An electron in an island with two mirror planes and 9 facets

In nm, the crystal is cut out by z ≥ 0, y ≤ 4, x + y + z ≤ 9 and y + 2z ≤ 15, with their images under sign changes of x and y. Bound the lowest eigenvalue λ of the continuum −∇² with hard walls, and the confinement energy 38.1λ/m meV for an effective mass of m = 0.04 electron masses.

Bounds are rounded outwards (lower ones down, upper ones up). Gaps, percentages and energies in meV come from the printed bounds.

facet | copies | corners | area | distance from (0, 0, 7/2) | copies×area/distance
z = 0 | 1 | (−5, −4, 0), (5, −4, 0), (9, 0, 0), (5, 4, 0), (−5, 4, 0), (−9, 0, 0) | 112 | 7/2 | 32
y = 4 | 2 | (−5, 4, 0), (0, 4, 5), (5, 4, 0) | 25 | 4 | 25/2
x + y + z = 9 | 4 | (9, 0, 0), (5, 4, 0), (0, 4, 5), (0, 3, 6), (3/2, 0, 15/2) | 103√3/4 | 11√3/6 | 618/11
y + 2z = 15 | 2 | (−3/2, 0, 15/2), (3/2, 0, 15/2), (0, 3, 6) | 9√5/4 | 8√5/5 | 45/16

The volume is 392/3 + 200/3 + 1133/6 + 12 = 2389/6, and a ball of that volume has a lower level (Faber–Krahn), so λ ≥ 0.4738. A trial state that is constant on scaled copies of the surface gives λ ≤ π²Σ(area/distance)/(3×volume) ≈ π²×103.494/(3×398.167), at most 0.8552.

The section at height z has the area S = 112 − 16z for 0 ≤ z ≤ 5, 162 − 36z + 2z² for 5 ≤ z ≤ 6 and 90 − 12z for 6 ≤ z ≤ 15/2. By Faber–Krahn in the plane it costs at least V = (2.4048255…)²π/S, so the lowest level of −f″ + Vf is a lower bound. With each slab's least V, integrate −f″ + Vf = 0.518f downwards from f(15/2) = 0:

down to z | largest S | V ≥ | −f′/f
7 | 6.000 | 3.02 | 2.40
6.5 | 12.00 | 1.51 | 1.36
6 | 18.00 | 1.00 | 0.961
5.5 | 24.50 | 0.741 | 0.727
5 | 32.00 | 0.567 | 0.552
4.5 | 40.00 | 0.454 | 0.407
4 | 48.00 | 0.378 | 0.279
3.5 | 56.00 | 0.324 | 0.158
3 | 64.00 | 0.283 | 0.035
2.5 | 72.00 | 0.252 | −0.099
2 | 80.00 | 0.227 | −0.262
1.5 | 88.00 | 0.206 | −0.487
1 | 96.00 | 0.189 | −0.876
0.5 | 104.0 | 0.174 | −1.92
0 | 112.0 | 0.162 | −184

With no node, λ ≥ 0.518. Among states even under x → −x and y → −y, Liu's Crouzeix–Raviart bound (9264 faces) puts the first two levels above 0.555 and 1.07. Given the second, Lehmann–Goerisch turns each Ritz upper bound into a lower one, here with polynomials on 45 tetrahedra:

degree | functions | lower | upper | gap/upper | time
2 | 53 | 0.582 | 0.633 | 8.1% | 10 ms
3 | 186 | 0.6084 | 0.6099 | 0.25% | 30 ms
4 | 450 | 0.60916 | 0.60934 | 0.030% | 70 ms
6 | 1551 | 0.609256 | 0.609279 | 0.0038% | 0.4 s

With 0.609256 ≤ λ ≤ 0.609279, the energy is 580.316 to 580.339 meV, of which Faber–Krahn proves 78% and the slices 85%. The lowest level that is odd under x → −x lies in [1.03656, 1.03713], by the same method, so it is 406.98 to 407.55 meV higher. The lowest level that is odd under y → −y lies in [1.1819, 1.1836], by the same method, so it is 545.4 to 547.1 meV higher.